Bounds on the magnetization of the Kondo lattice model on the chain of linked triangles at n = 5/3

Spin-½ electrons move on an infinite one-dimensional lattice with sites A, B and C in each cell. Each site i also has a localized spin ½, labelled i′. Each cell's bonds, with the far end's cell offset in brackets, are of three types:
  α (in triangles): A–B, B–C, with t = 1
  β (in triangles): A–C, with t = 1
  γ (links): C–A(1), with t = 0.5
Coordination numbers are 3 for A and C, and 2 for B.

  H = −Σ_bonds t T_ij + Σ_sites J_K S_i·S_i′,

with T_ij = Σ_σ (c†_iσ c_jσ + h.c.), n_i = n_i↑ + n_i↓ and S_i the spin at i. Here J_K = 1. There are n = 5/3 electrons per site, or 5 per cell. Let m be twice the total Sᶻ per site, and e(m) the lowest energy per site at that m. How large can m be in a ground state, with and without a field term −b m?

Bounds are rounded outwards (lower ones down, upper ones up), the lines' intercepts down and trial values Φ up. Percentages come from the printed numbers, and the percentage of saturation is rounded up.

Lower bounds come from Anderson's argument. In a symmetry-averaged state equivalent terms have equal means, so one cell of H − μ Σ n_i − 2bSᶻ has the same mean as any cluster operator h with the same total coefficient for each type of term. That mean is at least the lowest level of h over all particle numbers, or the sum of these if several clusters share h. The equivalent sites are A ~ C. The coefficients are optimized on the sites A0 B0 C0 (I) and B0 C0 A1 (II), and then on C0 A1 B1 C1 A2, there with T_ij and S_i·S_j allowed on further pairs, in 4 s a point. Sites are named by position, so B1 is site B of cell 1. Upper bounds are from matrix-product states of bond dimension up to 56. The gap between the two is given relative to the energy 0.3737 that the lowest trial state gains over uncorrelated sites, filled at random so as to minimize just the on-site terms. These have energy −0.2500.

At m = 1/3, with sites numbered from 1 as listed, the coefficients on three sites, at μ = 1.83 and b = 0.01, round to
  h on I = −2(T_12 + T_23)/2 − T_13 + 0.87(S_1·S_1′ + S_3·S_3′)/2 + S_2·S_2′ − 2.01(n_1 + n_3)/2 − 1.83 n_2 − 0.04(Sᶻ_1 + Sᶻ_3)/2 − 0.04(Sᶻ_1′ + Sᶻ_3′)/2 − 0.02 Sᶻ_2 − 0.02 Sᶻ_2′.
  h on II = −0.5 T_23 + 0.57 S_2·S_2′ + 0.56 S_3·S_3′ − 0.82 n_2 − 0.83 n_3.
With 0, 1, 2, … electrons the lowest levels are about −0.03, −3.77, −6.75, −7.66, −7.928, −7.939, −7.71 on I; 0.00, −1.65, −2.85, −3.303, −3.303, −3.303, −3.300 on II. The proved minima give e ≥ [−7.9387 − 3.3028 + 1.83 × 5 + 0.01]/3 ≥ −0.6939. Keeping more decimals of the minima gives −0.6938.

At m = 10/9, the coefficients on three sites, at μ = 1.61 and b = 0.41, round to
  h on I = −2(T_12 + T_23)/2 − T_13 + 1.08(S_1·S_1′ + S_3·S_3′)/2 + 0.62 S_2·S_2′ − 2.08(n_1 + n_3)/2 − 1.55 n_2 − 0.89(Sᶻ_1 + Sᶻ_3)/2 − 0.9(Sᶻ_1′ + Sᶻ_3′)/2 − 0.5 Sᶻ_2 − 0.18 Sᶻ_2′.
  h on II = −0.5 T_23 + 0.46 S_2·S_2′ + 0.46 S_3·S_3′ + 0.38 S_1·S_1′ − 0.57 n_2 − 0.57 n_3 − 0.06 n_1 − 0.37 Sᶻ_2 − 0.38 Sᶻ_3 − 0.37 Sᶻ_2′ − 0.37 Sᶻ_3′ − 0.32 Sᶻ_1 − 0.64 Sᶻ_1′.
The levels are about −0.54, −3.92, −7.02, −7.61, −7.76, −7.848, −7.800 on I; −0.69, −1.84, −2.86, −2.98, −3.101, −3.096, −3.090 on II. The proved minima give e ≥ [−7.8482 − 3.1008 + 1.61 × 5 + 0.41 × 10/3]/3 ≥ −0.5108. A separate certificate, not shown, has less rounded coefficients, and its own minima over all particle numbers give −0.5083.

The table's other lower bounds, including all those on 5 sites, come from separate certificates that are not shown. Unless stated otherwise, what follows uses the better lower bound in each row. Full polarization is m = 4/3. Each certificate holds at every m, as a line of slope b below e(m).
m | lower bound, 3 sites | lower bound, 5 sites | upper bound | gap | the better bound's line
0 | −0.6966 | −0.6391 | −0.6234 | 4.2% | −0.6391
1/3 | −0.6938 | −0.6391 | −0.6235 | 4.2% | −0.6391
2/3 | −0.6899 | −0.6351 | −0.6237 | 3.1% | −0.7111 + 0.114m
8/9 | −0.5999 | −0.5636 | −0.5471 | 4.4% | −0.8632 + 0.337m
1 | −0.5542 | −0.5252 | −0.5057 | 5.2% | −0.9362 + 0.411m
10/9 | −0.5083 | −0.4736 | −0.4602 | 3.6% | −0.9903 + 0.465m
4/3 | −0.4167 | −0.3700 | −0.3597 | 2.8% | –
At full polarization any large enough b will do, so no line is listed.

Without a field, no line may lie above a trial energy at the ground state's m. Here the state with m = 2/3 reaches −0.6237, so m ≤ (−0.6237 + 0.8632)/0.337 ≤ 0.72. That is 54% of saturation at most. By convexity and spin reversal e(0) is the minimum, so full polarization costs at least −0.3700 + 0.6237 = 0.2537 and at most −0.3597 + 0.6391 = 0.2794 per site. To beat the state with m = 1, saturation needs b ≥ (−0.3700 + 0.5057)/(1/3) ≥ 0.407.

In a field, m minimizes e − bm. A line a + sm and a trial value Φ of e − bm then require a + (s − b)m ≤ Φ.
  At b = 0.1 the state with m = 2/3 reaches −0.6903, so m ≥ (−0.6903 + 0.6391)/(0 − 0.1) ≥ 0.51 and m ≤ (−0.6903 + 0.8632)/(0.337 − 0.1) ≤ 0.73.
  At b = 0.18 the state with m = 2/3 reaches −0.7437, so m ≥ (−0.7437 + 0.6391)/(0 − 0.18) ≥ 0.58 and m ≤ (−0.7437 + 0.8632)/(0.337 − 0.18) ≤ 0.77.
  At b = 0.28 the state with m = 2/3 reaches −0.8103, so m ≥ (−0.8103 + 0.6391)/(0 − 0.28) ≥ 0.61 and m ≤ (−0.8103 + 0.8632)/(0.337 − 0.28) ≤ 0.93.
  At b = 0.38 the state with m = 1 reaches −0.8857, so m ≥ (−0.8857 + 0.7111)/(0.114 − 0.38) ≥ 0.65 and m ≤ (−0.8857 + 0.9903)/(0.465 − 0.38) ≤ 1.24.

Convexity also brackets the field that holds a given m between chords (lower limits under 0.01 are left out):
  m = 1/3: b ≤ (−0.6237 + 0.6391)/(1/3) ≤ 0.05
  m = 2/3: b ≤ (−0.5057 + 0.6351)/(1/3) ≤ 0.39
  m = 8/9: b ≥ (−0.5636 + 0.6237)/(2/9) ≥ 0.27 and b ≤ (−0.3597 + 0.5636)/(4/9) ≤ 0.46
  m = 1: b ≥ (−0.5252 + 0.6237)/(1/3) ≥ 0.29 and b ≤ (−0.3597 + 0.5252)/(1/3) ≤ 0.50
  m = 10/9: b ≥ (−0.4736 + 0.6237)/(4/9) ≥ 0.33 and b ≤ (−0.3597 + 0.4736)/(2/9) ≤ 0.52